Bound states of a waveguide link with two leads

· · · A · · · ·
· · B C D · · ·
· · · · E · · ↑
· · · · F G H I
J K L M N · · ·
· ↓ · · · · · ·

The lettered columns are 3, 3, 3, 2, 3, 2, 2 and 1 wide, and the rows, from the top, 3, 2, 2, 1 and 3 high. Each arrow continues its row or column to infinity. With hard walls, bound the eigenvalues λₙ of −∇² below the continuum.

Bounds are rounded outwards (lower ones down, upper ones up). Gaps and binding energies come from the printed numbers.

The leads are 1 and 3 wide, so the continuum's edge is π²/9 = 1.096623. Hersch's method gives each shared border its own number p, and adds p∫ψ² over that border to the energy on one side and −p∫ψ² on the other, which changes nothing in total. Each piece then separates into intervals with these Robin coefficients at their ends (∞ at walls), and λ₁ is at least the lowest piece's level. The table gives each interval's two coefficients and its ground state, with rounded constants and coordinates measured within the piece, and adds up the exact levels, each rounded down.

piece | x ends: ground state | y ends: ground state | level ≥
A | (∞, ∞): sin(πx/2) | (−1.2, ∞): sinh(1.20(3−y)) | 2.467 − 1.436 = 1.031
B | (∞, −1.2): sinh(1.20x) | (∞, ∞): sin(πy/2) | −1.436 + 2.467 = 1.031
C | (1.2, −0.7): sinh(0.674x + 0.64) | (∞, 1.2): sin(1.18y) | −0.455 + 1.396 = 0.941
D | (0.7, ∞): sin(0.770(3−x)) | (−0.3, ∞): sin(0.526(2−y)) | 0.592 + 0.277 = 0.869
E | (∞, ∞): sin(πx/3) | (−0.5, 0.3): cosh(0.534(2−y) + 0.64) | 1.096 − 0.286 = 0.810
F | (∞, 3): sin(0.945x) | (−0.3, 0.5): sin(0.216(1−y) + 0.41) | 0.893 + 0.046 = 0.939
G | (−3, 3): exp(−3x) | (∞, ∞): sin(πy) | −9.000 + 9.869 = 0.869
H | (−3, 2.3): cosh(3.00(2−x) + 1.0) | (∞, ∞): sin(πy) | −9.001 + 9.869 = 0.868
I | (−2.3, ∞): sinh(2.25(1−x)) | (∞, 3.01): sin(2.46y) | −5.060 + 6.036 = 0.976
J | (∞, −0.5): sinh(0.429x) | (∞, ∞): sin(πy/3) | −0.185 + 1.096 = 0.911
K | (0.5, 0.5): cos(0.514x − 0.77) | (0.53, ∞): sin(0.732(3−y)) | 0.264 + 0.536 = 0.800
L | (−0.5, 0.3): cosh(0.512(3−x) + 0.67) | (∞, ∞): sin(πy/3) | −0.263 + 1.096 = 0.833
M | (−0.3, −0.2): cosh(0.525(2−x) − 0.40) | (∞, ∞): sin(πy/3) | −0.276 + 1.096 = 0.820
N | (0.2, ∞): sin(0.627(3−x)) | (∞, 0.3): sin(0.665y) | 0.392 + 0.442 = 0.834

The lead at K, with p = −0.53, has π²/9 − 0.53² ≥ 0.815 and the lead at I, with p = −3.01, has π² − 3.01² ≥ 0.809. So λ₁ ≥ 0.800.

Cutting off a lead 1.5 widths down with a Robin wall of coefficient κ leaves a tail that costs at least its threshold minus κ². So λₙ is at least the smaller of that and the cut region's n-th level, which finite elements bound by Lehmann–Goerisch. The same functions, with tails that decay at the rate κ, give upper bounds. Binding is the edge minus the upper bound.

n | widest lead's κ | lower | upper | binding/edge | gap/binding
1 | 0.457 | 0.887654 | 0.887689 | 19.1% | 0.017%
2 | 0.2865 | 1.01444 | 1.01447 | 7.49% | 0.037%

Neumann cuts at the arrows' tails (Robin ones in narrower leads) leave level 3 at or above 1.286, so exactly two levels lie below the edge. The maps give the trial probabilities in percent (uncertified), with the sign of ψ, or ± where both signs matter.

n = 1, with 19% in the leads:
 ·  ·  · <1  ·  ·  ·  ·
 ·  · <1 <1 <1  ·  ·  ·
 ·  ·  ·  · <1  ·  ·  ·
 ·  ·  ·  · <1 <1 <1 <1
 8 60 11  1  1  ·  ·  ·

n = 2, with 1% in the leads:
  ·   ·   ·  <1   ·   ·   ·   ·
  ·   ·  <1  <1  +2   ·   ·   ·
  ·   ·   ·   · +12   ·   ·   ·
  ·   ·   ·   · +15  <1  <1  <1
 <1  −1  +3 +17 +49   ·   ·   ·